Keeping one direction of a positive remainder for a sextic potential in three dimensions

A particle in three dimensions has H = −∇² + V with V = 2r⁶ (ħ²/2m = 1). E₀ is its lowest energy. Compare V with a solvable potential, then improve that bound by the Cauchy–Schwarz inequality.

Bounds are rounded outwards (lower ones down, upper ones up). Percentages come from the rounded numbers as printed.

The ground state has no node, so work among radial states. Here ∇²ψ = ψ″ + 2ψ′/r, with weight r².

With the harmonic potential V₀ = 9r², H₀ has levels eₙ = 3(4n + 3). It has φ = e^(−3r²/2) at energy e₀ = 9 and a gap Δ = 12 above it. The remainder P = V − V₀ + 59/8 is nonnegative,
  V − V₀ + 59/8 = 2r⁶ − 9r² + 59/8 = 2r²(r² − 5/4)² + 5(r² − 97/80)² + 31/1280 ≥ 0
and dropping it gives E₀ ≥ 9 − 59/8 = 13/8.

Keep instead P ≥ |Pφ⟩⟨Pφ|/⟨P⟩ and H₀ ≥ e₀ + Δ(1 − |φ⟩⟨φ|). Their sum exceeds e₀ by at least the lower eigenvalue δ of a 2 × 2 matrix on the span of φ and Pφ, with trace Δ + ⟨P²⟩/⟨P⟩ and determinant Δ⟨P⟩. Averaging over the normalized φ², ⟨rⁿ⁺²⟩/⟨rⁿ⟩ = (n + 3)/6, so ⟨r²⟩ = 1/2, ⟨r⁴⟩ = 5/12, ⟨r⁶⟩ = 35/72, ⟨r⁸⟩ = 35/48 and ⟨r¹²⟩ = 5005/1728. Then
  ⟨P⟩ = ⟨2r⁶ − 9r² + 59/8⟩ = 35/36 − 9/2 + 59/8 = 277/72
  ⟨P²⟩ = ⟨4r¹² − 36r⁸ + 59r⁶/2 + 81r⁴ − 531r²/4 + 3481/64⟩ = 5005/432 − 105/4 + 2065/144 + 135/4 − 531/8 + 3481/64 = 37051/1728
  trace = 12 + (37051/1728)/(277/72) = 116827/6648 and determinant = 277/6
so E₀ ≥ 13/8 + δ = 13/8 + 116827/13296 − √((116827/13296)² − 277/6) > 4.84. From above, φ itself gives E₀ ≤ 13/8 + 277/72 = 197/36 < 5.48.

Take ψ = (1 + r²)φ with φ = e^(−7r²/4), so that ψ′/φ = −7r³/2 − 3r/2. Averaging over the normalized φ², ⟨rⁿ⁺²⟩/⟨rⁿ⟩ = (n + 3)/7, so ⟨r²⟩ = 3/7, ⟨r⁴⟩ = 15/49, ⟨r⁶⟩ = 15/49, ⟨r⁸⟩ = 135/343 and ⟨r¹⁰⟩ = 1485/2401. Then
  norm = ⟨r⁴ + 2r² + 1⟩ = 15/49 + 6/7 + 1 = 106/49
  kinetic = ⟨49r⁶/4 + 21r⁴/2 + 9r²/4⟩ = 15/4 + 45/14 + 27/28 = 111/14
  potential = ⟨2r¹⁰ + 4r⁸ + 2r⁶⟩ = 2970/2401 + 540/343 + 30/49 = 8220/2401
and E₀ ≤ (111/14 + 8220/2401)/(106/49) = 54513/10388 < 5.25.

So 4.84 ≤ E₀ ≤ 5.25, a gap of 7.9% of the zero-point energy. Numerically (uncertified) E₀ ≈ 5.159. On the same scale the lower bounds 1.62 and 4.84 miss it by 69% and 6.2%, and the upper bounds 5.48 and 5.25 by 6.2% and 1.8%. The projection recovers 91% of what dropping P lost.